Certified bond orders and charges of a seven-site piece of the triangular lattice in the attractive Hubbard model

The sites, with one orbital each, lie on a triangular grid:

   1   2
 3       4   5
   6   7

The seven nearest-neighbour bonds are 1–2, 4–5, 6–7, 1–3, 2–4, 3–6 and 4–7. The Hamiltonian is H = −t Σ hᵢⱼ + U Σ nᵢ↑nᵢ↓, where hᵢⱼ = Σσ (c†ᵢσ cⱼσ + h.c.) hops along a bond. Here t = 1 and U = −4, so energies are in units of t.

Consider the lowest state of this finite lattice model with four electrons and total spin S = Sᶻ = 0, or the equal mixture if there are several. We bound its expectation values of 11 local operators X, such as h₁₃, n₄, n₅↑n₅↓ and S₁·S₃. A bond's order is ⟨hᵢⱼ⟩/2.

Bounds are rounded outwards (lower ones down, upper ones up, after a tiny safety margin that can shift even round values). Ratios and percentages come from the printed numbers.

The one-electron levels are ±2.101, ±1.259, ±1 and 0, so four free electrons close a shell below a gap of 0.259. Site by site, the frontier orbitals are (0.35, −0.12, 0.56, −0.50, −0.40, 0.35, −0.12) at −1.259 and (0.50, 0.50, 0, 0, 0, −0.50, −0.50) at −1. A Lanczos vector of spin 0 over 441 determinants shows that the lowest singlet has ⟨H⟩ ≤ −11.1701, against −10.4618 for the best determinant found, a correlation energy of 0.7083. So that singlet's ⟨X⟩ lies between the least and greatest values over all moments that obey its ceiling on ⟨H⟩, make ⟨A†B⟩ a positive semidefinite matrix, and have ⟨A†Z⟩ = 0 for Z = Σnᵢ − 4 and the total Sᶻ and S⁺. They are also invariant under spin rotations and the symmetry (1↔6, 2↔7). A and B run over 1, cᵢσ, nᵢ, nᵢ↑nᵢ↓, cᵢ↑cᵢ↓ and the spins Sᵢ and the families below, together with adjoints, spin-rotated images and i ↔ j.

level | added | moments | ⟨H⟩ ≥ | room under the ceiling | room/correlation energy | seconds for all X
1 | nᵢ↓cᵢ↑ on the 7 sites | 136 | −11.6475 | 0.4774 | 67% | 1.2
2 | c†ⱼ↓cᵢ↑cᵢ↓ on the 7 bonds; nᵢcⱼ↑ on the 7 bonds | 419 | −11.2833 | 0.1132 | 16% | 4.2
3 | c†ᵢσ cⱼσ′ and cᵢσ cⱼσ′ on the 7 bonds; c†ₖ↓cᵢ↑cᵢ↓ on the 8 pairs i, k two bonds apart; nᵢcₖ↑ on the 8 pairs i, k two bonds apart; Sᶻᵢcⱼ↑ + S⁻ᵢcⱼ↓ on the 7 bonds | 1290 | −11.2022 | 0.0321 | 4.5% | 48
4 | stationarity conditions, ⟨[H, A†B]⟩ = 0, true of any eigenstate, for A and B of the form cᵢ↑ or nᵢ↓cᵢ↑ | 1290 | −11.2001 | 0.0300 | 4.2% | 47

Each end of each interval on ⟨X⟩ has its own verified certificate.

X | free electrons | level 1 | level 2 | level 3 | level 4 | symmetry-averaged trial state
h₁₂ | 0.410 | [0.12, 1.46] | [0.23, 1.03] | [0.310, 0.766] | [0.343, 0.728] | 0.467
h₁₃ | 1.270 | [0.11, 1.34] | [0.47, 1.15] | [0.668, 1.047] | [0.726, 0.983] | 0.892
h₂₄ | 1.045 | [0.22, 1.32] | [0.55, 1.12] | [0.712, 1.018] | [0.791, 0.928] | 0.875
h₄₅ | 1.270 | [−0.19, 1.66] | [0.20, 1.23] | [0.447, 1.041] | [0.544, 0.903] | 0.766
h₁₃ − h₁₂ | 0.860 | [−1.11, 1.07] | [−0.45, 0.84] | [−0.050, 0.696] | [0.020, 0.631] | 0.425
n₄ | 1.000 | [0.09, 1.78] | [0.48, 1.50] | [0.779, 1.360] | [0.856, 1.272] | 1.131
n₅ | 0.429 | [−0.01, 1.27] | [0.01, 0.63] | [0.063, 0.399] | [0.116, 0.310] | 0.191
n₄↑n₄↓ | 0.250 | [−0.01, 0.82] | [0.15, 0.65] | [0.287, 0.570] | [0.328, 0.516] | 0.451
n₅↑n₅↓ | 0.046 | [−0.01, 0.59] | [−0.01, 0.26] | [0.005, 0.147] | [0.026, 0.107] | 0.053
S₁·S₂ | −0.016 | [−0.21, 0.21] | [−0.16, 0.16] | [−0.058, −0.011] | [−0.049, −0.016] | −0.028
S₁·S₃ | −0.151 | [−0.26, 0.24] | [−0.18, 0.18] | [−0.0837, −0.0381] | [−0.0695, −0.0484] | −0.0613

Level 3 proves that the interaction raises ⟨S₁·S₃⟩. Level 4 proves that ⟨h₁₃⟩ > ⟨h₁₂⟩. Subtracting level 4's intervals of h₁₃ and h₁₂ would give [−0.002, 0.640], 1.05 times as wide as bounding the difference itself. Stationarity narrows the intervals by 16% for h₁₂ up to 55% for h₂₄.

A worse trial state raises the ceiling. At level 3 the interval for h₁₂ then grows like this:

ceiling raised by | room | interval | width/√room
0 | 0.0321 | [0.310, 0.766] | 2.5
0.03 | 0.0621 | [0.242, 0.870] | 2.5
0.1 | 0.1321 | [0.145, 1.044] | 2.5
0.5 | 0.5321 | [−0.083, 1.553] | 2.2

From the first row to the third, the width goes as the room to the power 0.48, near the ½ expected if the least energy at fixed ⟨X⟩ is quadratic in ⟨X⟩.